Bounds on ground-state correlations in the ionic Hubbard model on the diamond chain with flux π at n = 1

Spin-½ electrons move on an infinite one-dimensional lattice with sites A, B and C in each cell. Each cell's bonds, with the far end's cell offset in brackets, are A–B, A–C, B–A(1), with t = 1; C–A(1), with t = −1. Coordination numbers are 4 for A, and 2 for B and C.

  H = −Σ_bonds t T_ij + Σ_sites [(U/2) q_i² + ε q_i],

with T_ij = Σ_σ (c†_iσ c_jσ + h.c.) and q_i = n_i − 1. Here U = 5; ε = 1 on A; ε = −1 on B and C. There is n = 1 electron per site, and e is the ground-state energy per site. What can be proved about ⟨q(A0)²⟩ and ⟨q(A0)⟩ and about other local means, in any ground state averaged over the translations and point symmetries of H? Sites are named by position, so B1 is site B of cell 1.

Bounds and proved ranges are rounded outwards (lower ends down, upper ends up). Percentages and ratios come from the printed numbers.

Averaging also over spin rotations changes none of the means bounded here. The state's expectation values (moments) have the given density, and obey four more kinds of constraint. Minimizing and maximizing a mean over all symmetric moments that do so is a semidefinite program, whose dual certifies the range. Symmetries may change signs of c, so within a type a hopping on a bond of opposite t counts with a minus sign.

Positivity: ⟨O†O⟩ ≥ 0 for every O on one bond, and for all linear combinations of the following. Operators are taken from windows: those of radius 0 to 4, counted in bonds, around the site A0 hold 1, 5, 7, 11 and 13 sites. The largest supplies c_i; b_i. That of radius 1 supplies S_i; {n_i, n_i²}; c_i c_i; c†_i c_j; c_i c_j; q_i c_j; S_i c_j; c†_i c_j c_j; S_i S_j; c†_i c_j c_k. Here a pair i, j is a bond; a triple i, j, k is any three connected sites; b_iσ = (2n_i,−σ − 1)c_iσ; S is the spin. Adjoints and all spin components are included. Positivity is also imposed for all O on the sites A0 B0 C0 A1. These involve 685 moments and give e ≥ −0.6906.

Energy: a ground state lies below every trial state. Uncorrelated sites, filled at random so as to minimize just the on-site terms, have energy 0. A Hartree–Fock state (local spins up to 0.41, a net spin of 0.17 per site) gives e ≤ −0.5568. A matrix-product state of bond dimension 16 gives e ≤ −0.6418, with Sᶻ = 1/2 per cell. So the moments' energy is held below −0.6418.

Stationarity: ⟨[H, O]⟩ = 0 for every number-conserving O. A search among O of low degree gave 30 independent equations with no new moments, raising the bound to −0.6809. Examples follow. We write P_ij = c†_i↑ c†_i↓ c_j↓ c_j↑ + h.c., X_ij = Σ_σ (c†_iσ c_jσ + h.c.)(n_i,−σ − ½), Y_ij = Σ_σ (c†_iσ c_jσ + h.c.)(n_i,−σ − n_j,−σ)², S_ij = ½ c†_i σ c_j + h.c. (σ being the Pauli matrices) and R_kij = c†_k↑ c†_k↓ (c_i↓ c_j↑ + c_j↓ c_i↑) + h.c.
O = Σ_σ (n_i,−σ − ½) c†_iσ c_jσ − h.c., with i = A1, j = B1, gives after merging equivalent terms
  −1 + 2⟨q(A1)²⟩ − ⟨q(A1) q(B1)⟩ + 4⟨S(A1)·S(B1)⟩ + 2⟨P(A1,B1)⟩ + 2⟨X(A1,B1)⟩ + 2.5⟨Y(A1,B1)⟩ − 0.5⟨q(A1) T(B1,C1)⟩ + 2⟨S(A1)·S(B1,C1)⟩ + ⟨R(A1,B1,C1)⟩ − 0.5⟨q(A1) T(B0,B1)⟩ + 2⟨S(A1)·S(B0,B1)⟩ + ⟨R(A1,B0,B1)⟩ + 0.5⟨q(A1) T(C0,B1)⟩ − 2⟨S(A1)·S(C0,B1)⟩ − ⟨R(A1,C0,B1)⟩ = 0.
Without stationarity, the moments found at the lowest and highest ⟨q(A0)²⟩ make it −0.97 and 0.88.
O = Σ_σ (n_i,−σ − ½) c†_iσ c_jσ − h.c., with i = B1, j = A1, gives after merging equivalent terms
  −1 + 2⟨q(B1)²⟩ − ⟨q(A1) q(B1)⟩ + 4⟨S(A1)·S(B1)⟩ + 2⟨P(A1,B1)⟩ − 2⟨X(B1,A1)⟩ + 2.5⟨Y(A1,B1)⟩ + ⟨X(B0,B1)⟩ − ⟨X(C0,B1)⟩ − 0.5⟨q(B1) T(A1,A2)⟩ + 2⟨S(B1)·S(A1,A2)⟩ + ⟨R(B1,A1,A2)⟩ = 0.
From the best trial state's unrounded means these terms are about −1.00, 0.34, 0.07, −0.90, 0.11, −0.18, 1.58, 0.07, 0.07, 0.07, −0.36 and 0.13, which cancel to two decimals. Without stationarity, the moments found at the lowest and highest ⟨q(A0)²⟩ make it −0.73 and 0.29.
O = Σ_σ c†_iσ c_jσ − h.c., with i = B1, j = A1, gives after merging equivalent terms
  −2⟨q(A1)⟩ + 2⟨q(B1)⟩ − 2⟨T(A1,B1)⟩ − 5⟨X(A1,B1)⟩ + 5⟨X(B1,A1)⟩ + ⟨T(B0,B1)⟩ − ⟨T(C0,B1)⟩ = 0.
From the best trial state's unrounded means these terms are about 0.299, 0.149, −1.595, 0.558, 0.443, 0.073 and 0.073, which cancel to three decimals. Without stationarity, the moments found at the lowest and highest ⟨q(A0)²⟩ make it −0.44 and 0.46.

Stability: the state is a ground state of H − μN for some chemical potential μ, so ⟨O†[H − μN, O]⟩ ≥ 0. This is imposed for linear combinations of one-site operators from the window of radius 1. Since μ is unknown, they have to conserve N. For Hermitian O it is the sum rule ⟨[O, [H, O]]⟩ ≥ 0:
  O = q(A0) gives 4⟨T(A0,B0)⟩ ≥ 0.

The table has the proved ranges as constraints are added, and then as some are weakened again.
constraints | ⟨q(A0)²⟩ | ⟨q(A0)⟩ | seconds
single bonds and energy | 0.016 to 0.790 | −0.747 to 0.475 | <0.1
positivity and energy | 0.169 to 0.428 | −0.298 to 0.007 | 7
+ stationarity | 0.262 to 0.352 | −0.181 to −0.125 | 7
+ stability | 0.262 to 0.352 | −0.181 to −0.125 | 7
all four, with the mean-field ceiling −0.5568 | 0.214 to 0.412 | −0.228 to −0.088 | 8
no energy ceiling | 0.000 to 1.000 | −0.723 to 0.605 | 6
no energy ceiling and no stability | 0.000 to 1.000 | −0.805 to 0.930 | 7
For ⟨q(A0)²⟩, stationarity narrows the range by 65%. With no ceiling it is 11 times as wide. For ⟨q(A0)⟩, stationarity narrows the range by 82%. With no ceiling it is 24 times as wide, and there stability cuts 23% of the range.

With all constraints, the proved ranges are these, beside uncertified values.
mean | bonds apart | proved range | best trial state | mean field
⟨q(A0)⟩ | 0 | −0.181 to −0.125 | −0.149 | −0.152
⟨q(B0)⟩ | 0 | 0.062 to 0.091 | 0.075 | 0.076
⟨q(A0)²⟩ | 0 | 0.262 to 0.352 | 0.289 | 0.312
⟨q(B0)²⟩ | 0 | 0.142 to 0.207 | 0.168 | 0.170
⟨T(A0,B0)⟩ | 1 | 0.757 to 0.868 | 0.798 | 0.749
⟨T(B0,B1)⟩ | 2 | −0.213 to 0.358 | 0.073 | 0.076
⟨S(A0)·S(B0)⟩ | 1 | −0.250 to −0.143 | −0.224 | −0.181
⟨S(B0)·S(C0)⟩ | 2 | −0.276 to 0.170 | 0.155 | 0.167
⟨S(B0)·S(B1)⟩ | 2 | −0.273 to 0.212 | 0.137 | 0.167
⟨q(A0) q(B0)⟩ | 1 | −0.103 to −0.058 | −0.073 | −0.084
⟨q(B0) q(C1)⟩ | 2 | −0.089 to 0.076 | −0.002 | 0.001
⟨q(B0) q(C0)⟩ | 2 | −0.033 to 0.038 | 0.0001 | 0.006
⟨P(A0,B0)⟩ | 1 | 0.046 to 0.075 | 0.057 | 0.068

The sign of the spin correlation is antiferromagnetic for ⟨S(A0)·S(B0)⟩, and left open for ⟨S(B0)·S(C0)⟩ and ⟨S(B0)·S(B1)⟩. The ranges prove, for instance, ⟨q(B0)⟩ > ⟨q(A0)⟩ and ⟨q(A0)²⟩ > ⟨q(B0)²⟩. They exclude the mean-field value of ⟨T(A0,B0)⟩. The energy itself is known to 6.1% of the 0.6418 gained over the uncorrelated sites: −0.6809 ≤ e ≤ −0.6418.